Building the Kantorovich potential of seven electrons on 13 sites of a simple cubic lattice

A finite lattice model has seven electrons, at most one per site. The sites are A (2,2,0), B (1,1,1), C (2,1,1), D (1,2,1), E (2,2,1), F (2,3,1), G (1,0,2), H (2,0,2), J (0,1,2), K (1,1,2), L (2,1,2), M (2,2,2), P (2,0,3). The screened pair energy 120 exp(−r/5)/r is rounded to w = 98, 64, 49, 40, 34, 30, 24, 22, 20, 19, 16 at squared distances r² = 1, 2, 3, 4, 5, 6, 8, 9, 10, 11, 13. The mean occupations are ρ = A 0.6, B 0.4, C 0.6, D 0.6, E 0.2, F 0.4, G 0.2, H 0.8, J 0.4, K 0.8, L 0.6, M 0.6, P 0.8. A plan is a mixture of configurations (lists of occupied sites) with these means, and V is the least mean repulsion of any plan. No quantum state with these occupations has less.

The pair energies are
   B  C  D  E  F  G  H  J  K  L  M  P
A 49 64 64 98 64 22 24 22 30 34 40 16
B    98 98 64 34 64 49 64 98 64 49 30
C       64 98 40 49 64 34 64 98 64 34
D          98 64 34 30 49 64 49 64 22
E             98 30 34 30 49 64 98 24
F                19 20 22 30 34 64 16
G                   98 64 98 64 34 64
H                      34 64 98 40 98
J                         98 40 34 30
K                            98 64 49
L                               98 64
M                                  34

Given any potential u on the sites, call a configuration's repulsion minus its sum of u its net energy. If c is the lowest of the 1716 net energies, averaging gives V ≥ c + Σ u_i ρ_i. Start from the Hartree potential Σ_{j≠i} w_ij ρ_j, rounded: u = A 255, B 421, C 402, D 348, E 442, F 258, G 395, H 351, J 290, K 402, L 456, M 355, P 268. The lowest is BEFGJLP, with c = 983 − 421 − 442 − 258 − 395 − 290 − 456 − 268 = −1547, so V ≥ −1547 + 2461.4 = 914.4.

If every lowest configuration has at most k electrons in a set S, but ρ(S) > k, raising u on S by δ gains δ(ρ(S) − k), until a fuller configuration ties. Each step scans many sets for an S with a large gain. It lists the configurations that are lowest, then one that ties with them soonest and its present net energy.
1. S = ADFHKMP has ρ = 4.6 but gets 2 from BEFGJLP. ABFGLMP has 4 there, at 957 − 255 − 421 − 258 − 395 − 456 − 355 − 268 = −1451, so δ = 96/2 = 48. Now u = (303, 421, 402, 396, 442, 306, 395, 399, 290, 450, 456, 403, 316), c = −1643, V ≥ 1039.2.
2. S = CHJKL has ρ = 3.2 but gets at most 2 from ABFGLMP, BEFGJLP. BEFGHJL has 3 there, at 1088 − 421 − 442 − 306 − 395 − 399 − 290 − 456 = −1621, so δ = 22. Now u = (303, 421, 424, 396, 442, 306, 395, 421, 312, 472, 478, 403, 316), c = −1687, V ≥ 1065.6.
3. S = ACJKL has ρ = 3 but gets 2 from BEFGHJL, BEFGJLP. ACDHKMP has 3 there, at 1057 − 303 − 424 − 396 − 421 − 472 − 403 − 316 = −1678, so δ = 9. Now u = (312, 421, 433, 396, 442, 306, 395, 421, 321, 481, 487, 403, 316), c = −1705, V ≥ 1074.6.
4. S = BCJKLMP has ρ = 4.2 but gets at most 4 from ACDHKMP, BEFGHJL, BEFGJLP. ACHJKMP has 5 there, at 1001 − 312 − 433 − 421 − 321 − 481 − 403 − 316 = −1686, so δ = 19. Now u = (312, 440, 452, 396, 442, 306, 395, 421, 340, 500, 506, 422, 335), c = −1781, V ≥ 1078.4.
5. S = ABDGHJKL has ρ = 4.4 but gets 4 from ACDHKMP, ACHJKMP, BEFGJLP. ABFHJLM has 5 there, at 977 − 312 − 440 − 306 − 421 − 340 − 506 − 422 = −1770, so δ = 11. Now u = (323, 451, 452, 407, 442, 306, 406, 432, 351, 511, 517, 422, 335), c = −1825, V ≥ 1082.8.
6. S = KLP has ρ = 2.2 but gets at most 2 from ABFHJLM, ABGJLMP, ACDHKMP, ACHJKMP, ADHJKLM, BEFGJLP. CDFGKLP has 3 there, at 1118 − 452 − 407 − 306 − 406 − 511 − 517 − 335 = −1816, so δ = 9. Now u = (323, 451, 452, 407, 442, 306, 406, 432, 351, 520, 526, 422, 344), c = −1843, V ≥ 1084.6.
7. S = BCHL has ρ = 2.4 but gets 2 from ABGJLMP, ACDHKMP, ACHJKMP, ADHJKLM, BEFGJLP, CDFGKLP, CDFJKLP. BEFHJKL has 3 there, at 1186 − 451 − 442 − 306 − 432 − 351 − 520 − 526 = −1842, so δ = 1. Now u = (323, 452, 453, 407, 442, 306, 406, 433, 351, 520, 527, 422, 344), c = −1845, V ≥ 1085.

No set is short now, yet the lowest configurations still can't be mixed into ρ. Maximizing over all potentials at once, a linear program, gives u = (311, 456, 445, 408, 427, 302, 407, 438, 352, 520, 519, 418, 345), c = −1828 and V ≥ 1085.8. Its lowest configurations do yield a plan, which attains that bound:
probability | configuration | repulsion | sum of u
0.4 | ACDHKMP | 1057 | 2885
0.2 | ABHJLMP | 1011 | 2839
0.2 | BEFHJKL | 1186 | 3014
0.2 | CDFGKLP | 1118 | 2946
Hence V = 0.4·1057 + 0.2·1011 + 0.2·1186 + 0.2·1118 = 1085.8, which is 145 below the mean field, Σ_{i<j} w_ij ρ_i ρ_j = 1230.8. Relative to that 145, the gap was 118% initially, 14% after step 2, 5.1% after step 4, 0.83% after step 6 and 0.55% after step 7.